A correlation in the Ising antiferromagnet on a three-dimensional net with coordination 5

The infinite net has sites A and B in each cell (x,y,z). The bonds are A–B, A–B(1,0,0), A–B(0,−1,0), A–B(0,0,−1), A–B(1,−1,0) and their translates, where a bare letter means cell 0. Each site has a spin + or −, and δᵢⱼ is 1 for equal spins and 0 otherwise. The Boltzmann weight has a factor (3/4)^δᵢⱼ for each bond. Up to a shift of the energy's zero, that is H = −ΣJσᵢσⱼ with βJ = −0.144. Bound ⟨δᵢⱼ⟩ on sites A and B(0,−1,0), averaged over the lattice's symmetries, in any periodic Gibbs state.

Bounds are rounded outwards (lower ones down, upper ones up), and the gaps between them come from the printed numbers.

Averaging over lattice symmetries and reversing all spins keeps a state Gibbs. In a Gibbs state any finite set of free sites has Boltzmann probabilities given its boundary (the Dobrushin–Lanford–Ruelle equations), but the boundary's distribution is unknown. So any quantity's average lies between its least and greatest conditional mean, and terms that average to zero by symmetry may be added to it first. The tables give these conditional means, with one boundary state for each distinct row of means, and in each ⟨X⟩ is the wanted average.

Let site 0 = A be free, with the boundary 1 = B, 2 = B(1,0,0), 3 = B(0,−1,0), 4 = B(0,0,−1), 5 = B(1,−1,0). Take X = (δ₀₁ + δ₀₂ + δ₀₃ + δ₀₅)/4.
boundary | odds +:− | X
+++++ | 243:1024 | 243/1267
++++− | 27:64 | 145/364
+++−+ | 27:64 | 27/91
+++−− | 3:4 | 13/28
++−+− | 3:4 | 1/2
X is least at +++++, so ⟨X⟩ ≥ 243/1267. X is greatest at ++−+−, so ⟨X⟩ ≤ 1/2.

Let sites 0 = B(0,−1,0) and 1 = A be free, with the boundary 2 = A(0,−1,0), 3 = A(−1,−1,0), 4 = A(0,−1,1), 5 = A(−1,0,0), 6 = B, 7 = B(1,0,0), 8 = B(0,0,−1), 9 = B(1,−1,0). Take X = δ₀₁ and Y = (δ₀₂ + δ₀₅ + δ₁₆ + δ₁₉)/4. By symmetry ⟨X⟩ = ⟨Y⟩.
boundary | odds ++:+−:−+:−− | X | Y | X + (4/9)(X − Y) | X − (1/3)(X − Y)
++++++++ | 6561:27648:27648:65536 | 0.566 | 0.269 | 0.698 | 0.467
+++++++− | 729:1728:3072:4096 | 193/385 | 0.378 | 0.556 | 0.460
++++++−+ | 729:1728:3072:4096 | 193/385 | 0.325 | 0.580 | 0.443
++++++−− | 243:324:1024:768 | 3/7 | 0.370 | 0.455 | 0.409
+++++−−+ | 243:324:1024:768 | 3/7 | 131/337 | 0.446 | 0.415
+++++−−− | 972:729:4096:1728 | 108/301 | 0.363 | 0.357 | 0.360
++++−++− | 243:324:1024:768 | 3/7 | 237/674 | 0.463 | 0.403
++++−+−− | 972:729:4096:1728 | 108/301 | 0.2763 | 0.395 | 0.331
++++−−−− | 15552:6561:65536:15552 | 0.3014 | 0.2143 | 0.3401 | 0.272
+++−+++− | 81:192:192:256 | 337/721 | 1/2 | 0.453 | 2069/4326
+++−++−+ | 81:192:192:256 | 337/721 | 181/412 | 0.480 | 0.458
+++−++−− | 27:36:64:48 | 3/7 | 1/2 | 0.397 | 0.452
+++−+−−+ | 27:36:64:48 | 3/7 | 51/100 | 0.392 | 0.456
+++−+−−− | 108:81:256:108 | 216/553 | 1/2 | 0.342 | 0.427
+++−−++− | 27:36:64:48 | 3/7 | 49/100 | 0.401 | 0.449
+++−−+−− | 108:81:256:108 | 216/553 | 133/316 | 0.377 | 0.401
++−+++−+ | 81:192:192:256 | 337/721 | 39/103 | 0.507 | 0.438
++−+++−− | 27:36:64:48 | 3/7 | 43/100 | 0.428 | 0.429
++−++−−+ | 27:36:64:48 | 3/7 | 11/25 | 0.423 | 0.432
++−+−++− | 27:36:64:48 | 3/7 | 21/50 | 0.432 | 0.426
++−+−+−− | 108:81:256:108 | 216/553 | 27/79 | 0.412 | 0.374
X + (4/9)(X − Y) is least at ++++−−−−, so ⟨X⟩ ≥ 0.3401. X − (1/3)(X − Y) is greatest at +++−+++−, so ⟨X⟩ ≤ 2069/4326.

Using every such identity gives a linear program for the boundary states' probabilities. Each row below adds one set of free sites, which replaces any that it contains. Gaps are relative to |⟨δᵢⱼ⟩ − 1/2|, the distance from random states, which is 0.0815 at the last row's midpoint.
region added | unknowns | ⟨δᵢⱼ⟩ ≥ | ⟨δᵢⱼ⟩ ≤ | gap | time
each single site | 6 | 0.191 | 0.500 | 379% | <0.01 s
B(0,−1,0), A | 48 | 0.369 | 0.457 | 108% | 0.01 s
B(0,0,−1), A | 70 | 0.369 | 0.457 | 108% | 0.03 s
A, B, A(0,1,0) | 294 | 0.388 | 0.443 | 67% | 0.1 s
A, B(1,0,0), A(1,1,0) | 606 | 0.399 | 0.439 | 49% | 0.5 s
A, B, B(1,0,0), A(0,1,0) | 632 | 0.400 | 0.438 | 47% | 0.5 s
A, A(1,0,0), B(1,0,0), A(0,1,0), A(1,1,0) | 938 | 0.401 | 0.436 | 43% | 2 s

In row 4, the range is [0.313, 0.519] from one region and its own symmetries alone, the same with identities between single sites and [0.388, 0.444] with those between pairs. With the weight (3/4)^(δᵢⱼ) changed to w^(δᵢⱼ), row 4 gives [0.025, 0.392] at w = 2/5, [0.219, 0.415] at w = 3/5, [0.441, 0.461] at w = 5/6 and [0.473, 0.479] at w = 10/11.